Delsarte–Yudin and Cohn–Woo three-point bounds for 56 particles on the sphere S⁴ with the logarithmic repulsion −ln r

N = 56 classical particles lie on the unit sphere in ℝ⁵, and r is the chord between two. The energy E sums −ln r over all 1540 pairs, and E₀ is its minimum.

Bounds are rounded outwards (lower ones down, upper ones up). The percentages that pairs and triples leave or close come from the printed bounds, and shares of the slack are rounded so that they add up.

With t = x·y = 1 − r²/2, a pair has f(t) = −½ ln(2 − 2t). The zonal polynomials of S⁴ are P₁ = t, P₂ = (5t² − 1)/4, P₃ = (7t³ − 3t)/4, P₄ = (21t⁴ − 14t² + 1)/8, P₅ = (33t⁵ − 30t³ + 5t)/8, P₆ = (429t⁶ − 495t⁴ + 135t² − 5)/64, P₇ = (715t⁷ − 1001t⁵ + 385t³ − 35t)/64, … By the addition theorem, each structure factor S_k = 1 + (1/28) Σ_pairs P_k(t) is a sum of squares. For h = Σ c_k P_k,
E = 1568 c₀ − 28 h(1) + Σ_pairs (f − h) + 28 Σ_(k≥1) c_k S_k,
so E₀ ≥ 1568 c₀ − 28 h(1) if h ≤ f and c₁, c₂, … ≥ 0.

Where should h touch f? The uniform moments are ⟨t^j⟩ = 0, 1/5, 0, 3/35, 0, 1/21, 0, … If S₁ to S_m vanished, a particle's 55 partners would have Σ t^j = 56⟨t^j⟩ − 1 = −1, 51/5, −1, 19/5, −1, 5/3, −1, … up to j = m. Rule m, the Gauss or Radau quadrature for these sums, puts w partners at each root t of a polynomial. As f's derivatives are nonnegative, its Hermite interpolant there is an h ≤ f. Each has c_k ≥ 0, and proves E₀ ≥ 28 Σ w f. The last column is the rule's own 1 + Σ w P_(m+1)(t), which no real configuration can make negative. All entries are calculated from the unrounded t and w.
m | polynomial | t (w) | f(t) | lower bound | S_(m+1)
1 | 55t + 1 | −0.018 (55) | −0.3556 | −547.6 | −13
2 | (t + 1)(135t − 23) | −1 (8.86), 0.170 (46.14) | −0.6931, −0.2532 | −499.1 | −13
3 | 125t² + 10t − 23 | −0.471 (26.11), 0.391 (28.89) | −0.5395, −0.09876 | −474.26 | −4.8
4 | (t + 1)(161t² − 26t − 23) | −1 (2.46), −0.306 (29.87), 0.467 (22.67) | −0.6931, −0.4800, −0.03173 | −469.31 | −4.3
5 | 126t³ + 35t² − 44t − 5 | −0.697 (10.38), −0.108 (27.22), 0.527 (17.4) | −0.6110, −0.3978, 0.02803 | −467.133 | −0.68
6 | (t + 1)(39t³ + 7t² − 13t − 1) | −1 (0.48), −0.639 (11.76), −0.075 (26.02), 0.534 (16.74) | −0.6931, −0.5935, −0.3828, 0.03549 | −466.981 | 2.4
At m = 7, 9t⁴ + 30t³ + 4t² − 10t − 1 has a root outside (−1, 1). Rule 6 has S₈ = 4.2, S₉ = −1.4, S₁₀ = −0.027, S₁₁ = 1.2, S₁₂ = 1.5. Imposing S_k ≥ 0 up to k = 22 gives −466.939.

For an explicit h of degree 6, round the nodes to −1, −0.6, −0.6, −0.1, −0.1, 0.5, 0.5 (doubled where h is tangent). Calculated unrounded and shown to 6 decimals, f's divided differences are
order 0: −0.693147, −0.581575, −0.581575, −0.394229, −0.394229, 0, 0
order 1: 0.278929, 0.3125, 0.374693, 0.454545, 0.657048, 1
order 2: 0.083926, 0.124387, 0.159704, 0.337504, 0.571587
order 3: 0.044956, 0.070634, 0.161636, 0.390138
order 4: 0.028531, 0.082729, 0.207729
order 5: 0.036132, 0.113636
order 6: 0.05167
h = −0.693147 + 0.278929(t + 1) + 0.083926(t + 1)(t + 0.6) + 0.044956(t + 1)(t + 0.6)² + 0.028531(t + 1)(t + 0.6)²(t + 0.1) + 0.036132(t + 1)(t + 0.6)²(t + 0.1)² + 0.05167(t + 1)(t + 0.6)²(t + 0.1)²(t − 0.5)
= −0.346614 + 0.499153t + 0.245288t² + 0.167134t³ + 0.1571t⁴ + 0.134304t⁵ + 0.05167t⁶
= −0.28163 + 0.602759 P₁ + 0.298806 P₂ + 0.165274 P₃ + 0.08256 P₄ + 0.032559 P₅ + 0.007708 P₆.
Here f − h = (t + 1)(t + 0.6)²(t + 0.1)²(t − 0.5)² f⁽⁷⁾(ξ)/5040 ≥ 0, h(1) = 0.908036 and E₀ ≥ −467.03.

Could real particles follow rule 6? Call its shells A, B, C, D. The polynomials ℓ_a = Σ ℓ_ak P_k that are 1 on shell a and 0 on the others are −0.02 − 0.1857 P₁ − 0.28 P₂ − 1.1143 P₃, 0.2848 − 0.296 P₁ + 1.8118 P₂ + 2.3926 P₃, 0.3788 − 0.6038 P₁ − 2.782 P₂ − 1.7994 P₃, 0.3563 + 1.0854 P₁ + 1.2502 P₂ + 0.5211 P₃. Sums of their products would be uniform averages, so a pair in shell c, at t, would carry 56 Σ ℓ_ak ℓ_bk P_k(t)/n_k − ℓ_a(1)δ_bc − ℓ_b(1)δ_ac triangles with the other sides a and b, where n_k = 1, 5, 14, 30 counts harmonics. The table uses the unrounded t and ℓ, and takes each triangle on one of its sides.
ab on c | Gram determinant | count
AA on A | −4 | 0.832
AB on A | −2.685 | −2.181
AC on A | −1.156 | 2.499
AD on A | −0.217 | −1.671
BB on A | −1.631 | 6.007
BC on A | −0.509 | −8.084
BD on A | −0.011 | 16.015
CC on A | −0.023 | 28.87
CD on A | −0.211 | 2.737
DD on A | −1.142 | −0.341
BB on B | −0.744 | −0.811
BC on B | 0.117 | 4.148
BD on B | 0.335 | 7.176
CC on B | 0.574 | 13.612
CD on B | 0.352 | 8.592
DD on B | −0.343 | 0.319
CC on C | 0.982 | 10.158
CD on C | 0.709 | 8.181
DD on C | 0.381 | 4.627
DD on D | 0.449 | 8.333
The count is negative for AB on A, AD on A, BC on A, DD on A and BB on B. The count is positive, although a negative determinant forbids the triangle, for AA on A, AC on A, BB on A, BD on A, CC on A, CD on A and DD on B.

For three distinct particles x, y, z let u = x·y, v = x·z, p = y·z − uv and q = (1 − u²)(1 − v²). The zonal polynomials of the azimuths about x become Q₀ = 1, Q₁ = p, Q₂ = (4p² − q)/3, Q₃ = 2p³ − pq, Q₄ = (16p⁴ − 12p²q + q²)/5, Q₅ = (16p⁵ − 16p³q + 3pq²)/3, … Averaged over triples, M_k[i, j] = 54⟨u^i v^j Q_k⟩ + ⟨u^(i+j) (1 − u²)^k⟩ is positive semidefinite, by the same addition theorem, and the Gram determinant requires q ≥ p². A semidefinite program adds this up to total degree D, and interval arithmetic verifies its bound.
D | moments | nearest shells t (w) with w > 0.06, uncertified | lower bound | seconds
12 | 101 | …, −0.79 (2.4), −0.67 (6.4), −0.35 (8.2), −0.03 (21.5), 0.54 (16.3) | −466.934 | 1.9
14 | 146 | …, −0.29 (9), −0.03 (18.9), 0.16 (1.3), 0.54 (15.8), 0.61 (0.3) | −466.917 | 3.4
16 | 203 | …, −0.39 (6.3), −0.14 (12.4), 0.04 (12), 0.44 (1), 0.54 (15.2) | −466.901 | 21

The best of 1000 numerical descents has, numerically, 13 kinds of site, with t from −0.909 to 0.637. Its verified energy gives −466.901 ≤ E₀ ≤ −466.684. Random positions average −425.78, so the correlation energy (the amount that the upper bound saves) is 40.90. Pairs alone leave 0.62% of the correlation energy. Triples close 2.0% of that at D = 12, 8.6% at D = 14 and 14.9% at D = 16, leaving 0.53%.

At D = 16 the gain over pairs (uncertified) falls to 94% without q ≥ p², 41% without M₁, 71% without M₂, 55% without M₃ and 93% without M₄. It stays above 95% without any one of M₀ and M₅. These tests don't cover the other constraints. S₁ to S₁₀ are 0, 0, 0, 0.00013, 0, 0.0078, 3.1, 2.2, 0.28, 0.17 in the relaxed optimum (where 0 means under 10⁻⁴) and 0, 3.7×10⁻⁵, 0.0012, 0.0020, 0.038, 0.26, 3.0, 1.8, 0.31, 0.77 in the trial. On the trial, the certificate's slack comes from penalized triangles (51%), M₂ (14%), M₃ (11%), M₄ (11%) and smaller terms (13%). No pair's slack can exceed the gap, so interval bounds on it show that a ground state has every r ≥ 0.22.